The order of 2 forms of FHP⁺, by two-sided energy bounds

A. HPF⁺ lies in the yz plane, with z pointing from P to F and H on the +y side. It has P–H = 1.45 Å, P–F = 1.55 Å and ∠HPF = 97°. Its state is the lowest ¹A′ in Cs, from 6a′² 7a′² 8a′² 2a″² 9a′² 10a′².
B. HPF⁺ lies in the yz plane, with z pointing from P to F and H on the +y side. It has P–H = 1.46 Å, P–F = 1.56 Å and ∠HPF = 113°. Its state is the lowest ³A″ in Cs, from 6a′² 7a′² 8a′² 2a″² 9a′² 10a′¹ 3a″¹.

At each geometry Ĥ is the Coulomb Hamiltonian of 12 electrons (12 more are frozen) in 9 orbitals: the highest occupied orbitals of restricted Hartree–Fock in cc-pVTZ, and the virtual combinations that complete the STO-3G space by largest overlap. Its rounded integrals define a finite-basis problem, not the continuum one. Bound the energy differences, in mEh, from k Lanczos steps on each Hartree–Fock (HF) determinant. Bounds are rounded outwards. Widths are taken from the printed bounds; other table entries, intermediate steps and diagnostics use unrounded values.

As exceptions, Ritz differences, bounds on differences and percentages based on them come from bounds that are already rounded. The percentage after “at least” is rounded down.

Count each spectrum from its own HF energy (−440.473 Eh for A), so that the first Lanczos element is a₁ = 0. Later diagonal elements are a_k, and off-diagonal ones b_k. β is the second level rounded down, proved by an untimed Cholesky factorization of the whole matrix with its lowest state lifted. Percentages are the largest uncertified weights of excitations.
form | HF energy | states | second level | β | largest part of b₁² | b₁ | a₂ | b₂
A | 0 | 1316 | 59% 2a″ → 3a″ | 299 | 5.8% 10a′² → 12a′² | 286.34 | 1753.73 | 941.80
B | 40.89283 | 1722 | 82% 9a′ → 10a′ | 204 | 9.3% 7a′² → 11a′² | 242.95 | 1797.62 | 868.92

The lowest Ritz value U is an upper bound, and Temple's U − σ²/(β − U) a lower one. Lehmann's, the best from the same moments, is the lowest level after adding the diagonal element that makes β an eigenvalue. Take k = 2. For A, U = 1753.73/2 − √(1753.73²/4 + 286.34²) ≈ −45.57, with the residual σ = 941.80×45.57/√(286.34² + 45.57²) = 148.02, so Temple gives −45.57 − 148.02²/344.57 ≈ −109.2. Lehmann's extra element is 299 + 941.80²/(1753.73 − 299 + 286.34²/299) = 812.0, which gives −94.4. For B, U = 1797.62/2 − √(1797.62²/4 + 242.95²) ≈ −32.26, with the residual σ = 868.92×32.26/√(242.95² + 32.26²) = 114.38, so Temple gives −32.26 − 114.38²/236.26 ≈ −87.7. Lehmann's extra element is 204 + 868.92²/(1797.62 − 204 + 242.95²/204) = 605.0, which gives −77.0.

To enclose the difference between B and A (uncertified, 59.15), start from that of the HF energies, add a bound on the first one's correlation energy, and subtract the opposite bound on the second's. The correlation energies shown use Lehmann's bound:
k | ms | correlation, A | correlation, B | Ritz difference (no bound) | Temple | Lehmann | width/difference
1 | 6 | [−274.3, 0] | [−289.4, 0] | 40.9 | [−248.6, 315.2] | [−248.6, 315.2] | 9.5
2 | 12 | [−94.4, −45.5] | [−77.0, −32.2] | 54.2 | [−1.4, 117.9] | [9.3, 103.1] | 1.6
3 | 19 | [−68.2, −53.9] | [−49.3, −37.6] | 57.19 | [40.3, 79.5] | [45.4, 71.5] | 0.44
4 | 24 | [−61.8, −56.1] | [−43.4, −38.8] | 58.19 | [50.1, 68.7] | [53.5, 63.9] | 0.18
6 | 36 | [−59.1, −57.6] | [−40.9, −39.7] | 58.79 | [55.8, 62.9] | [57.5, 60.3] | 0.047
8 | 46 | [−58.53, −58.14] | [−40.31, −39.98] | 59.05 | [58.12, 60.40] | [58.72, 59.45] | 0.012
10 | 56 | [−58.43, −58.32] | [−40.19, −40.07] | 59.14 | [58.70, 59.56] | [59.02, 59.26] | 0.0041
12 | 68 | [−58.404, −58.377] | [−40.154, −40.118] | 59.15 | [59.007, 59.266] | [59.115, 59.179] | 0.0011

Against the uncertified −58.40 and −40.14, the printed upper bounds at k = 4 are off by 2.3 and 1.34, which cancel to 0.96 in their difference. In the enclosure they add, along with Lehmann's 3.4 and 3.26, to 10.3 before its own rounding. The first row to prove that B lies above A is k = 2. Correlation within this space raises the difference by at least 44%.

form | largest weights (uncertified) | correlation, k = 12 | above A | kJ/mol | CCSD(T), kJ/mol
A | 95% RHF | [−58.404, −58.377] | 0 | 0 | 0
B | 97% ROHF | [−40.154, −40.118] | [59.115, 59.179] | [155.20, 155.38] | 169.9

No other symmetry of the same spin in this space falls below these bounds. The last column, uncertified, correlates the valence electrons in all of cc-pVTZ. It puts B 9.4% above the middle of its interval, an effect of the small space that the bounds do not cover.